Closed-walk bounds for the Kitaev model on a 1/4-depleted square lattice, K = (1, 1)

Spins 1/2, with their three Pauli matrices Γ, sit on an infinite square lattice with 1/4 of its sites removed. Its 2D cell has three sites (A1, A2, B), and A2(1,0) is A2 shifted by (1,0) cells. Each cell's four bonds form two symmetry classes:
class 1, K₁ = 1: A1–A2, A1–A2(1,0) (making chains)
class 2, K₂ = 1: A1–B(0,−1), A2–B (making three-site paths)
A site uses a different Γ for each of its bonds in H = Σ K ΓᵢΓⱼ. Bound the ground-state energy per site, e, without assuming a flux sector.

Bounds are rounded outwards (lower ones down, upper ones up), and any percentage after “over” down. Gaps come from the printed bounds.

Kitaev's mapping turns H into free Majorana fermions with conserved bond signs uᵢⱼ = −uⱼᵢ = ±1. For the best signs, e = −⟨|ε|⟩/2, averaged over the eigenvalues ε of Mᵢⱼ = iKuᵢⱼ. Row sums show |ε| ≤ 3. The moments μₙ = ⟨εⁿ⟩ count closed walks, and odd loops cancel against their reverses. Let w₁, w₂ be the mean product of iu around these loops, from −1 (π flux) to 1:
w₁: A1–A2–B–A1(0,1)–A2(1,1)–A1(1,1)–B(1,0)–A2(1,0), one octagon a cell
w₂: A1–A2–B–A1(0,1)–A2(1,1)–A1(1,1)–A2(2,1)–A1(2,1)–B(2,0)–A2(2,0)–A1(1,0)–A2(1,0), one dodecagon a cell
With ΣK² = 3 at A1 and 2 at B,
  μ₂ = 8/3
  μ₄ = 12
  μ₆ = 188/3
  μ₈ = 1052/3 + (16/3)w₁
  μ₁₀ = 6128/3 + (280/3)w₁
  μ₁₂ = 12220 + 1080w₁ + 8w₂

Cauchy–Schwarz gives e ≥ −√μ₂/2 ≥ −0.8165. An even polynomial that touches t = |ε| from above at 1 and 5/2 uses more:
  1475 + 2211t² − 272t⁴ + 16t⁶ − 3430t = (t − 1)²(2t − 5)²(59 + 28t + 4t²) ≥ 0.
Averaging gives 3430⟨|ε|⟩ ≤ 15329/3 for any flux. So e ≥ −15329/20580 > −0.7449.

For a trial sector, take u = 1 along each bond as listed, but −1 on A2(0,1)–B(0,1), repeated by (1,1) and (1,−1). Then w₁ = −1 and w₂ = 1, and this sector has μ₄ = 12 and μ₆ = 188/3. Hölder's inequality gives e ≤ −√(μ₂³/μ₄)/2 ≤ −0.6285, and polynomials under |ε| of degree 8, 12, 16, 20 and 60 give −0.6971, −0.7117, −0.7199, −0.7231 and −0.7272. An uncertified band sum is −0.7275.

Any even polynomial above |ε| on [0, 3] bounds e from below once every loop is given its worst flux. A linear program picks one of each degree, and Sturm's theorem checks it. The last two columns describe the uncertified optimum, and like the gap they use the loop relations.
degree | loop types | e ≥ | with loop relations | relative gap to −0.7272 | touches at t | w₁, w₂
2 | 0 | −0.8165 | −0.8165 | 12% | 1.6 | –
4 | 0 | −0.7765 | −0.7765 | 6.8% | 1.4, 3.0 | –
6 | 0 | −0.7427 | −0.7427 | 2.1% | 0.9, 2.3 | –
8 | 1 | −0.7396 | −0.7396 | 1.7% | 0.9, 2.3, 3.0 | −1
10 | 1 | −0.7330 | −0.7330 | 0.80% | 0.7, 1.6, 2.4 | −1
12 | 2 | −0.7328 | −0.7320 | 0.66% | 0.7, 1.5, 2.4, 3.0 | −1, 1
14 | 3 | −0.7302 | −0.7302 | 0.41% | 0.6, 1.3, 2.1, 2.4 | −1, 1
16 | 5 | −0.7300 | −0.7299 | 0.37% | 0.6, 1.3, 2.0, 2.4, 3.0 | −1, 1
18 | 8 | −0.7298 | −0.7291 | 0.26% | 0.5, 1.1, 1.6, 2.3, 2.5 | −1, 1
20 | 16 | −0.7296 | −0.7289 | 0.23% | 0.5, 1.1, 1.6, 2.2, 2.4, 3.0 | −1, 1
Two loops of type 1 merge into one of type 2, whose sign is their product. That relation requires −2w₁ − w₂ ≤ 1. Without the relations, the optimum at degree 12 has w₁ = −1 and w₂ = −1, which makes the left side 3.

The best lower bound is the table's entry for degree 20 with loop relations, from a separate polynomial that isn't printed. So −0.7289 ≤ e ≤ −0.7272. At degree 20 with the loop relations, w₁ ≥ −0.66 would force e ≥ −0.7270, so over 83% of those octagons have π flux; and w₂ ≤ 0.33 would force e ≥ −0.7270, so over 66% of those dodecagons have zero flux.